Branching on symmetry in a 2-RDM bound: the valence electrons of germylene with its Ge–H3 bond stretched to 2.65 Å

Germylene (GeH₂, SMILES [GeH2]), with its Ge–H3 bond stretched from 1.61 to 2.65 Å. Bond lengths in Å: Ge–H2 1.61. We keep 6 electrons in 6 localized RHF/def2-SVP orbitals, and freeze the other 28. Filled in the mean field: 1 = σ(Ge–H2), 2 = s(Ge), 3 = σ(Ge–H3). Empty: 4 = p(Ge), 5 = σ*(Ge–H3), 6 = σ*(Ge–H2).

H = Σ h_pq E_pq + ½ Σ (pq|rs)(E_pq E_rs − δ_qr E_ps), where E_pq = a_p†a_q + b_p†b_q, and a and b annihilate up and down electrons. Our bounds are for this finite model, defined by these rounded integrals, with h_pq = h_qp, (pq|rs) = (qp|rs) = (rs|pq) and all others zero. Repulsion integrals under 8 were replaced by their mean field. All energies are in millihartree.
h11 = −2079, h22 = −1952, h33 = −1602, h44 = −1692, h55 = −1573, h66 = −1535, h12 = −154, h13 = −32, h15 = −24, h16 = −33, h23 = −70, h25 = −72, h26 = −94, h35 = −144, h36 = −30, h56 = −7
(11|11) = 549, (11|22) = 282, (11|33) = 221, (11|44) = 300, (11|55) = 261, (11|66) = 463, (22|22) = 437, (22|33) = 231, (22|44) = 360, (22|55) = 302, (22|66) = 316, (33|33) = 402, (33|44) = 228, (33|55) = 348, (33|66) = 223, (44|44) = 362, (44|55) = 278, (44|66) = 307, (55|55) = 354, (55|66) = 267, (66|66) = 435
(12|12) = 14, (14|14) = 16, (15|15) = 11, (16|16) = 115, (23|23) = 17, (24|24) = 73, (25|25) = 48, (26|26) = 41, (35|35) = 118, (45|45) = 15, (46|46) = 19, (56|56) = 14
(11|12) = 30, (11|16) = −93, (11|26) = 62, (11|35) = 54, (11|36) = 15, (22|16) = 55, (22|26) = −21, (22|35) = 77, (22|56) = −11, (33|13) = 9, (33|15) = 12, (33|16) = 18, (33|23) = 21, (33|25) = 36, (33|35) = −90, (33|56) = 19, (44|12) = 15, (44|16) = 40, (44|26) = 14, (44|35) = 62, (55|12) = 11, (55|16) = 31, (55|23) = 12, (55|25) = 20, (55|26) = 10, (55|35) = −31, (55|56) = 9, (66|12) = 16, (66|16) = −69, (66|26) = 37, (66|35) = 56, (66|36) = 12
(12|16) = 10, (12|26) = 21, (14|24) = 15, (14|46) = 15, (15|25) = 9, (15|56) = 11, (16|26) = −12, (16|35) = 13, (23|25) = 28, (24|46) = 16, (25|26) = −8, (25|56) = 11, (34|45) = 10, (35|36) = 9, (35|56) = −9, (36|56) = 8

We want a narrow window on the energy E of the lowest singlet. Does symmetry help more than further positivity conditions? The variational 2-RDM (two-electron reduced density matrix) lower bound, or bootstrap, is a semidefinite program. Its unknowns are the one- and two-body moments (expectation values), and it minimizes ⟨H⟩ under conditions that the true state meets. The moments that it finds, the minimizer, need not be those of any state. They can be taken real, and averaged over spin rotations and the changes of orbitals' signs that leave H unchanged. We start with the sum rules ⟨N⟩ = 6, ⟨E_pq N⟩ = 6⟨E_pq⟩ and ⟨S²⟩ = 0, and with ⟨O†O⟩ ≥ 0 for every O that removes two electrons (the P condition), adds two (Q) or moves one (G). Our plan from the start is to branch on a symmetry. In the first step we compare that with some cheap conditions, and then we set a target for the gap. At each later step we try further conditions, going on to larger ones, up to a limit, if none gains much. We shortlist them by their results, and from that list keep the cheapest that meets the target, or else the cheapest that gains at least nine tenths as much as the best.

For orbital 1, say, α1 = a1†a1, β1 = b1†b1, α1′ = 1 − α1, n1 = E11, m1 = 2 − n1, S1 is its spin, and z1, s1 and d1 project on zero, single and double occupation. A configuration lists the number of electrons in each orbital. The upper bound comes from a trial state, here the lowest singlet eigenvector, at −7068.983. Its main configurations, with their weights rounded down, are 222000 86.9%, 220020 8.4%, 202200 1.6%, 022002 1.0%, 221010 0.55%, 200220 0.17%. Numbers are computed in floating point unless they are called proved. Proved bounds are rounded outwards. Unproved energies and gains can be off by 1 in their last digit, as we round them so that they add up. Working uses the printed numbers, an expectation value given without working uses the unrounded moments, and a 0 may be a small number rounded.

Step 1. P, Q and G give −7076.666, which leaves a gap of 7.683. We show a few of the moments, rounded, in units of 10⁻⁴. We mostly pick ones that differ a lot from the trial state's, or that a test below depends on.
moment | meaning | trial state | minimizer
n4 | electrons in p(Ge) | 404 | 1395
z1 | σ(Ge–H2) empty | 125 | 169
m3n4 | holes in σ(Ge–H3) times electrons in p(Ge) | 106 | 1662
S1·S4 | spin correlation of σ(Ge–H2) and p(Ge) | 0 | −57
S3·S4 | spin correlation of σ(Ge–H3) and p(Ge) | 0 | −496
E52 | an electron from s(Ge) to σ*(Ge–H3) | 147 | 166
E53 | an electron from σ(Ge–H3) to σ*(Ge–H3) | 704 | 305
Against the trial state, the minimizer changes the terms of H that move no electrons by +16.93. Among the others, it saves most on moving an electron from σ(Ge–H3) to σ*(Ge–H3) (−8.28), then an electron from s(Ge) to σ*(Ge–H3) (−3.52), then a pair from σ(Ge–H2) to σ*(Ge–H2) (−3.13).
With K = n4 + n5 + n6 electrons excited, ⟨K(K − 1)⟩/⟨K⟩ would be 1 for double excitations alone. It is 1.09 in the trial state and 1.70 in the minimizer, whose excitations come in larger bunches.

To find the numbered tests, we scan thousands of simple inequalities at the minimizer, and pick a few that it breaks, favouring short ones with a large estimated gain.

(1) An odd number of electrons in p(Ge) leaves a net spin. With Y = n4 − 1 and T = 2 S1 + S4, Y + 2Tz is odd, so its square is at least 1, and averaging over rotations gives 3Y² + 4T² ≥ 3.
⟨Y²⟩ = ⟨1 − n4 + 2 d4⟩ = 10000 − 1395 + 2(298) = 9201
⟨T²⟩ = ⟨3 s1 + ¾ s4 + 4 S1·S4⟩ = 3(39) + ¾(798) + 4(−57) = 487.5
⟨3Y² + 4T² − 3⟩ = 3(9201) + 4(487.5) − 30000 = −447, which is impossible. The trial state gives 295.

Erdahl's T2 condition is ⟨O†O + OO†⟩ ≥ 0 for any sum O of products of a creator followed by two annihilators. The three-body terms cancel. Braces limit O to some orbitals. Three sets in braces give the orbitals for each of O's three factors. Doublet or quartet limits O to that spin. We can ask that a few orbitals have a positive reduced density matrix, with only the electron numbers and spins that the other orbitals can complete. Its higher moments are new unknowns, shared with any other condition on those orbitals.
A condition's cost is its number of Lagrange multipliers: one for an equation or inequality, and r(r + 1)/2 for each spin block with r rows, which makes 2034 for P, Q and G. Its least eigenvalue is that of its matrix at the current minimizer, in the moments' units, with a row for each distinct product of operators. Its gain is the rise in the bound when we add it and solve again. A density matrix has a row for each allowed state. Higher moments are chosen to make the least eigenvalue as large as possible, even where kept conditions share them.
To search for good orbitals for a type of condition, we estimate the gains of many choices, solve with up to three of the most promising, and list the best. Other candidates may just take the orbitals of a numbered test. In all we solve with 14 conditions, and list 6.
condition | cost | least eigenvalue | gain
density matrix of {1,4} | 15 | −4.7 | 0.022
(1) for every choice of orbitals | 30 | – | 0.037
T2 on {5,6} | 39 | −7.8 | 0.036
quartet T2 on {1,2,5,6}†{2,5}{3,5} | 78 | −90 | 0.755
density matrix of {2,3,5} | 105 | −21 | 2.083
quartet T2 on {2,3,5,6} | 300 | −142 | 2.251

Now consider symmetry. Every term of H changes the number of electrons in {4} by an even amount, so an eigenstate can be taken to have a definite parity there, which is that of the number of singly occupied orbitals.
{4} is even in the trial state, which requires −s4 = 0. The minimizer has ⟨−s4⟩ = −798, which shows that it mixes in the other parity.

We can add the density matrix of such a set with both parities, or branch: solve once with only its even states and once with only its odd ones, and take the lower of the two bounds.
orbitals | both parities | even | odd | gain
{4} | −7076.666 | −7074.716 | −7050.709 | 1.950
As planned, we branch on {4}, which gains less than the best of the conditions above, even though we put a low cap on their cost. Adding all of T1 instead, as defined below, would gain 5.929 at a cost of 2695. The odd branch is already above the trial state, so only the even one needs more work, and its gap is 5.733. We set a target of 0.7. From now on, a density matrix keeps only the states that can occur in that branch.

Step 2.
moment | meaning | trial state | minimizer
m1n6 | holes in σ(Ge–H2) times electrons in σ*(Ge–H2) | 523 | 675
m2m3 | holes in s(Ge) times holes in σ(Ge–H3) | 112 | 886
m3n4 | holes in σ(Ge–H3) times electrons in p(Ge) | 106 | 842
m3n6 | holes in σ(Ge–H3) times electrons in σ*(Ge–H2) | 67 | 315
E61² | a pair from σ(Ge–H2) to σ*(Ge–H2) | −2191 | −2424
⟨K(K − 1)⟩/⟨K⟩ is 1.82, against 1.09 in the trial state.

T1 is like T2, but for products of three annihilators. The negative eigenvalues of the whole T1 matrix, over spin orbitals, add up to −3177 in those units, with most weight on products of the orbitals 245 (12%), 136 (12%), 126 (8%) and 345 (8%). Those of T2 add up to −14083, led by 3†25 (5%), 3†24 (5%), 2†35 (4%) and 5†16 (3%).

(2) An odd number of electrons in σ(Ge–H2), σ(Ge–H3) and σ*(Ge–H2) leaves a net spin. With Y = m1 + m3 − n6 − 1 and T = S1 + S3 + S6, Y + 2Tz is odd, so 3Y² + 4T² ≥ 3.
⟨Y²⟩ = ⟨1 − m1 − m3 + 3 n6 + 2 z1 + 2 z3 + 2 d6 + 2 m1m3 − 2 m1n6 − 2 m3n6⟩ = 10000 − 369 − 1990 + 3(363) + 2(164) + 2(933) + 2(176) + 2(169) − 2(675) − 2(315) = 9634
⟨T²⟩ = ⟨¾ s1 + ¾ s3 + ¾ s6 + 2 S1·S3 + 2 S1·S6 + 2 S3·S6⟩ = ¾(40) + ¾(123) + ¾(10) + 2(−19) + 2(−3) + 2(2) ≈ 90
⟨3Y² + 4T² − 3⟩ = 3(9634) + 4(90) − 30000 = −738, which is impossible. The trial state gives 434.

(3) This tests the amplitude for moving an electron from s(Ge) to σ*(Ge–H3) with the T2 operators u = b2†a2a3, v = b2†a3a5 and w = b5†a2a3, writing (u,v) for ⟨u†v + vu†⟩.
(u,u) = ⟨α2β2′α3 + α2′β2α3′⟩ = ⟨½ m2 − z2 + ⅔ S2·S3⟩ = ½(680) − 308 + ⅔(−37) ≈ 7.3
(v,v) = ⟨β2′α3α5 + β2α3′α5′⟩ = ⟨½ m3 − ¼ m2m3 + ¼ m2n5 − ¼ m3n5 + ⅓ S2·S3 + ⅓ S2·S5 + ⅓ S3·S5⟩ = ½(1990) − ¼(886) + ¼(876) − ¼(3756) + ⅓(−37) + ⅓(−4) + ⅓(−38) ≈ 27.2
(w,w) = ⟨α2α3β5′ + α2′α3′β5⟩ = ⟨1 − ½ m2 − ½ m3 − ½ n5 + ¼ m2m3 + ¼ m2n5 + ¼ m3n5 + ⅓ S2·S3 + ⅓ S2·S5 + ⅓ S3·S5⟩ = 10000 − ½(680) − ½(1990) − ½(1947) + ¼(886) + ¼(876) + ¼(3756) + ⅓(−37) + ⅓(−4) + ⅓(−38) ≈ 9045
(u,v) = ⟨−a5†a2β2′ + a5†a2α3′⟩ = ⟨−½ E52m2 + ⅙ E52m3 + ⅙ E53E32⟩ = −½(3) + ⅙(231) + ⅙(86) ≈ 51
(u,w) = ⟨−b5†b2 + b5†b2α2′ + b5†b2α3′⟩ = ⟨−½ E52 + ½ E52m2 + ⅓ E52m3 − ⅙ E53E32⟩ = −½(40) + ½(3) + ⅓(231) − ⅙(86) ≈ 44
(v,w) = ⟨a5†b5†b2a2⟩ = ⟨½ E52²⟩ = ½(−1201) = −600.5
For O = 14u − 14v − w, (O,O) = 196(7.3) + 196(27.2) + 9045 − 392(51) − 28(44) + 28(−600.5) = −22231, which is impossible. The trial state gives 5493. Mixing in 22231/27724 ≈ 80% of the trial state would repair it, so alone it can close at most that much of the gap.

We solve with 14 conditions, and list 10.
condition | cost | least eigenvalue | gain
(3) alone | 1 | – | 0.439
(2) for every choice of orbitals | 20 | – | 0.064
T2 on {3,5} | 39 | −7.6 | 0.021
T2 on {2,5}†{3}{2,5} | 46 | −68 | 0.472
T1 on {4}{2,5}{1,2,5,6} | 93 | −98 | 0.537
density matrix of {1,3,6} | 104 | −2.2 | 0.125
T2 on {1,2,3,5,6}†{3}{2,5} | 265 | −84 | 1.154
quartet T2 on {1,2,3,5}†{2,5,6}{3,5,6} | 300 | −153 | 1.891
quartet T2 on {2,3,5,6} | 300 | −142 | 2.011
density matrices of {1,2,6}, {2,3,5} and {2,5,6} | 312 | −17 | 3.017
We keep the density matrices of {1,2,6}, {2,3,5} and {2,5,6}, and the gap falls to 2.716.

Step 3.
moment | meaning | trial state | minimizer
m3n6 | holes in σ(Ge–H3) times electrons in σ*(Ge–H2) | 67 | 365
n5n6 | electrons in σ*(Ge–H3) times electrons in σ*(Ge–H2) | 65 | 401
E42² | a pair from s(Ge) to p(Ge) | −2692 | −2848
E61² | a pair from σ(Ge–H2) to σ*(Ge–H2) | −2191 | −2299
E21n5 | an electron from σ(Ge–H2) to s(Ge), times electrons in σ*(Ge–H3) | −10 | −169
⟨K(K − 1)⟩/⟨K⟩ is 1.29, against 1.09 in the trial state.

The negative eigenvalues of T1 add up to −1940, led by 245 (27%), 136 (26%), 145 (5%) and 135 (5%). Those of T2 add up to −6059, led by 5†16 (9%), 3†24 (9%), 2†23 (4%) and 5†35 (3%).

(4) This tests the amplitude for moving an electron from σ(Ge–H2) to s(Ge) with the T2 operators u = b5†a1a6 and v = b5†a2a6.
(u,u) = ⟨α1β5′α6 + α1′β5α6′⟩ = ⟨½ n6 + ¼ m1n5 − ¼ m1n6 − ¼ n5n6 + ⅓ S1·S5 + ⅓ S1·S6 + ⅓ S5·S6⟩ = ½(346) + ¼(194) − ¼(598) − ¼(401) + ⅓(4) + ⅓(−5) + ⅓(−9) ≈ −32, which is already impossible
(v,v) = ⟨α2β5′α6 + α2′β5α6′⟩ = ⟨½ n6 + ¼ m2n5 − ¼ m2n6 − ¼ n5n6 + ⅓ S2·S5 + ⅓ S2·S6 + ⅓ S5·S6⟩ = ½(346) + ¼(375) − ¼(131) − ¼(401) + ⅓(−9) + ⅓(−5) + ⅓(−9) ≈ 126
(u,v) = ⟨−a2†a1β5 + a2†a1α6⟩ = ⟨−⅓ E21n5 + ⅙ E21n6 − ⅙ E51E25 − ⅙ E61E26⟩ = −⅓(−169) + ⅙(157) − ⅙(45) − ⅙(−81) = 88.5
For O = 2u − v, (O,O) = 4(−32) + 126 − 4(88.5) = −356, which is impossible. The trial state gives 76. So alone it can close at most 356/432 ≈ 82% of the gap.

A triangle inequality says that the probabilities of an occupation pattern on three spin orbitals and of its opposite have a nonnegative sum.
We solve with 16 conditions, and list 9.
condition | cost | least eigenvalue | gain
(4) alone | 1 | – | 0.116
(4) with any coefficients | 3 | −71 | 0.121
T2 on {1,2} | 39 | 7.3 | 0.000
T1 on {4}{1,2}{1,3,5,6} | 148 | −91 | 0.441
T1 on {1,3,5,6} | 220 | −60 | 0.281
quartet T2 on {2,3,5,6} | 300 | −38 | 0.317
quartet T2 on {1,3,5,6}†{1,5,6}{2,5,6} | 300 | −79 | 0.486
density matrices of {1,2,3}, {1,2,5} and {1,5,6} | 312 | −5.4 | 0.752
all triangle inequalities | 440 | −37 | 0.039
We keep the density matrices of {1,2,3}, {1,2,5} and {1,5,6}, and the gap falls to 1.964.

Step 4.
moment | meaning | trial state | minimizer
m2m3 | holes in s(Ge) times holes in σ(Ge–H3) | 112 | 299
m2n4 | holes in s(Ge) times electrons in p(Ge) | 769 | 894
m2n5 | holes in s(Ge) times electrons in σ*(Ge–H3) | 187 | 359
m3n4 | holes in σ(Ge–H3) times electrons in p(Ge) | 106 | 292
E61² | a pair from σ(Ge–H2) to σ*(Ge–H2) | −2191 | −2255
Against the trial state, the minimizer changes the terms of H that move no electrons by +4.94. Among the others, it saves most on moving a pair from σ(Ge–H2) to σ*(Ge–H2) (−0.73), then two electrons from σ(Ge–H2) and σ(Ge–H3) to σ*(Ge–H3) and σ*(Ge–H2) (−0.73), then a pair from s(Ge) to p(Ge) (−0.71).
⟨K(K − 1)⟩/⟨K⟩ is 1.28, against 1.09 in the trial state.

The negative eigenvalues of T1 add up to −755, led by 245 (14%), 136 (13%), 135 (8%) and 246 (8%). Those of T2 add up to −2670, led by 3†24 (4%), 5†35 (4%), 5†16 (4%) and 6†35 (4%).

(5) This tests the amplitude for moving an electron from σ*(Ge–H3) to σ*(Ge–H2) with the T1 operators u = b2a4a5, v = b2a4a6, w = b2a3a4 and x = a2b3a4.
(u,u) = ⟨β2α4α5 + β2′α4′α5′⟩ = ⟨½ m2 − ¼ m2n4 − ¼ m2n5 + ¼ n4n5 − ⅓ S2·S4 − ⅓ S2·S5 + ⅓ S4·S5⟩ = 13
(v,v) = ⟨β2α4α6 + β2′α4′α6′⟩ = ⟨½ m2 − ¼ m2n4 − ¼ m2n6 + ¼ n4n6 − ⅓ S2·S4 − ⅓ S2·S6 + ⅓ S4·S6⟩ = 30
(w,w) = ⟨β2α3α4 + β2′α3′α4′⟩ = ⟨½ n4 + ¼ m2m3 − ¼ m2n4 − ¼ m3n4 − ⅓ S2·S3 − ⅓ S2·S4 + ⅓ S3·S4⟩ = 37
(x,x) = ⟨α2β3α4 + α2′β3′α4′⟩ = ⟨½ n4 + ¼ m2m3 − ¼ m2n4 − ¼ m3n4 − ⅓ S2·S3 + ⅓ S2·S4 − ⅓ S3·S4⟩ = 37
(u,v) = ⟨−a6†a5β2′ + a6†a5α4⟩ = ⟨−⅓ E65m2 + ⅙ E65n4 + ⅙ E62E25 − ⅙ E45E64⟩ = 25
(u,w) = ⟨a5†a3β2′ − a5†a3α4⟩ = ⟨⅓ E53m2 − ⅙ E53n4 − ⅙ E52E23 + ⅙ E43E54⟩ = 12
(u,x) = ⟨a5†b2†b3a2⟩ = ⟨−⅙ E53m2 + ⅓ E52E23⟩ = −10
(v,w) = ⟨a6†a3β2′ − a6†a3α4⟩ = ⟨⅓ E63m2 − ⅙ E63n4 − ⅙ E62E23 + ⅙ E43E64⟩ = −22
(v,x) = ⟨a6†b2†b3a2⟩ = ⟨−⅙ E63m2 + ⅓ E62E23⟩ = 0
(w,x) = ⟨−a2†b3†b2a3⟩ = ⟨⅔ S2·S3⟩ = −19
For O = 6u − 5v − 4w − x, (O,O) = 36(13) + 25(30) + 16(37) + 37 − 60(25) − 48(12) − 12(−10) + 40(−22) + 10(0) + 8(−19) = −1141, which is impossible. The trial state gives 983.

We solve with 24 conditions, and list 12.
condition | cost | least eigenvalue | gain
(5) with any coefficients | 10 | −14 | 0.085
T1 on {2}{4}{3,5,6} | 27 | −19 | 0.096
T2 on {1,2} | 39 | 14 | 0.000
quartet T2 on {1,3,5,6}†{3,6}{5,6} | 78 | −24 | 0.166
T2 on {3,5,6}†{5}{2,3,6} | 216 | −19 | 0.139
T1 on {1,3,5,6} | 220 | −31 | 0.181
density matrices of {1,3,6}, {2,4,6} and {3,5,6} | 248 | −2.7 | 0.415
T1 on {4}{2,3,6}{1,2,3,5} | 255 | −35 | 0.255
quartet T2 on {1,3,5,6}†{1,5,6}{2,5,6} | 300 | −15 | 0.133
all triangle inequalities | 440 | 0 | 0.000
T2 on {3,5,6}†{1,5}{2,3,6} | 837 | −22 | 0.225
T1 on {1,2,3,5,6} | 875 | −38 | 0.566
We keep T1 on {1,2,3,5,6}, and the gap falls to 1.398.

Step 5.
moment | meaning | trial state | minimizer
m2m3 | holes in s(Ge) times holes in σ(Ge–H3) | 112 | 258
m2n6 | holes in s(Ge) times electrons in σ*(Ge–H2) | 88 | 123
m3n4 | holes in σ(Ge–H3) times electrons in p(Ge) | 106 | 287
E42² | a pair from s(Ge) to p(Ge) | −2692 | −2791
E42E46 | electrons from s(Ge) to p(Ge) and from σ*(Ge–H2) to p(Ge) | −37 | −116

The negative eigenvalues of T1 add up to −153, led by 126 (17%), 244 (16%), 224 (9%) and 245 (9%). Those of T2 add up to −1117, led by 4†16 (6%), 2†24 (5%), 5†35 (5%) and 6†46 (4%).

(6) This tests the amplitude for moving two electrons from s(Ge) and σ*(Ge–H2) to p(Ge) with the T1 operators u = a1a2b6, v = a1b2a6, w = a1a4b4 and x = a1a2b5.
(u,u) = ⟨α1α2β6 + α1′α2′β6′⟩ = ⟨½ n6 + ¼ m1m2 − ¼ m1n6 − ¼ m2n6 + ⅓ S1·S2 − ⅓ S1·S6 − ⅓ S2·S6⟩ = 10
(v,v) = ⟨α1β2α6 + α1′β2′α6′⟩ = ⟨½ n6 + ¼ m1m2 − ¼ m1n6 − ¼ m2n6 − ⅓ S1·S2 + ⅓ S1·S6 − ⅓ S2·S6⟩ = 17
(w,w) = ⟨α1α4β4 + α1′α4′β4′⟩ = ⟨½ m1 + d4 − ½ m1n4⟩ = 369
(x,x) = ⟨α1α2β5 + α1′α2′β5′⟩ = ⟨½ n5 + ¼ m1m2 − ¼ m1n5 − ¼ m2n5 + ⅓ S1·S2 − ⅓ S1·S5 − ⅓ S2·S5⟩ = 878
(u,v) = ⟨−a2†b6†b2a6⟩ = ⟨⅔ S2·S6⟩ = −3
(u,w) = ⟨a4†b4†b6a2⟩ = ⟨½ E42E46⟩ = −58
(u,x) = ⟨b6†b5 − b6†b5α1′ − b6†b5α2′⟩ = ⟨½ E65 − ⅓ E65m1 − ⅓ E65m2 + ⅙ E61E15 + ⅙ E62E25⟩ = 56
(v,w) = ⟨−a4†b4†b2a6⟩ = ⟨−½ E42E46⟩ = 58
(v,x) = ⟨−a6†b2†b5a2⟩ = ⟨⅙ E65m2 − ⅓ E62E25⟩ = −4
(w,x) = ⟨a4†b4†b5a2⟩ = ⟨½ E42E45⟩ = 18
For O = 15u − 6v + 3w − x, (O,O) = 225(10) + 36(17) + 9(369) + 878 − 180(−3) + 90(−58) − 30(56) − 36(58) + 12(−4) − 6(18) = −1543, which is impossible. The trial state gives 2114.

We solve with 20 conditions, and list 11.
condition | cost | least eigenvalue | gain
(6) with any coefficients | 10 | −5.9 | 0.028
T2 on {3,5,6}†{5}{1,3,6} | 216 | −2.9 | 0.016
density matrices of {1,3,5}, {2,4,6} and {3,5,6} | 248 | −1.8 | 0.106
density matrices of {1,3,6}, {2,4,6} and {3,5,6} | 248 | −1.8 | 0.120
T1 on {2,4}{1,2,4}{4,5,6} | 259 | −11 | 0.066
T2 on {2,4,6} | 423 | −5.7 | 0.013
all triangle inequalities | 440 | 0 | 0.000
quartet T2 on {1,2,3,5}†{1,3,5,6}{2,3,5,6} | 820 | −12 | 0.379
T1 on {1,2,4,5,6} | 875 | −16 | 0.163
density matrices of {1,2,3,5} and {2,4,5,6} | 1027 | −0.96 | 0.698
quartet T2 on {2,4,5,6}†{1,2,4,5,6}{2,3,4,5,6} | 1830 | −19 | 0.388
We keep the density matrices of {1,2,3,5} and {2,4,5,6}, and the gap falls to 0.700.

T2′ extends T2 by letting each of its two squares add its own single annihilators, on any of the same orbitals, to O.
That meets the target, to these digits. Without branching, the same additions and the density matrix of {4} with both parities would leave 0.884. For comparison, the even branch would leave 1.308 with all of T1 at a cost of 2695, or 0.064 with all of T2′ at a cost of 30201.

For the conditions that we kept, the Lagrange multipliers write H as a constant plus terms with nonnegative expectation values (a sum-of-squares certificate, too long to print). Rounding them and the trial state, checking in exact arithmetic and rounding the result outwards proves that the odd branch is at least −7050.709, and that −7069.684 ≤ E ≤ −7068.982. Strictly, that window is slightly wider than the target.
Evaluating the certificate in the trial state shows where the remaining gap is, rounded so as to add up: 0.023 in P, 0.110 in Q, 0.135 in G, 0.094 in the density matrices of {1,2,6}, {2,3,5} and {2,5,6}, 0.032 in the density matrices of {1,2,3}, {1,2,5} and {1,5,6}, 0.107 in T1 on {1,2,3,5,6} and 0.199 in the density matrices of {1,2,3,5} and {2,4,5,6}. The other condition has under 0.001.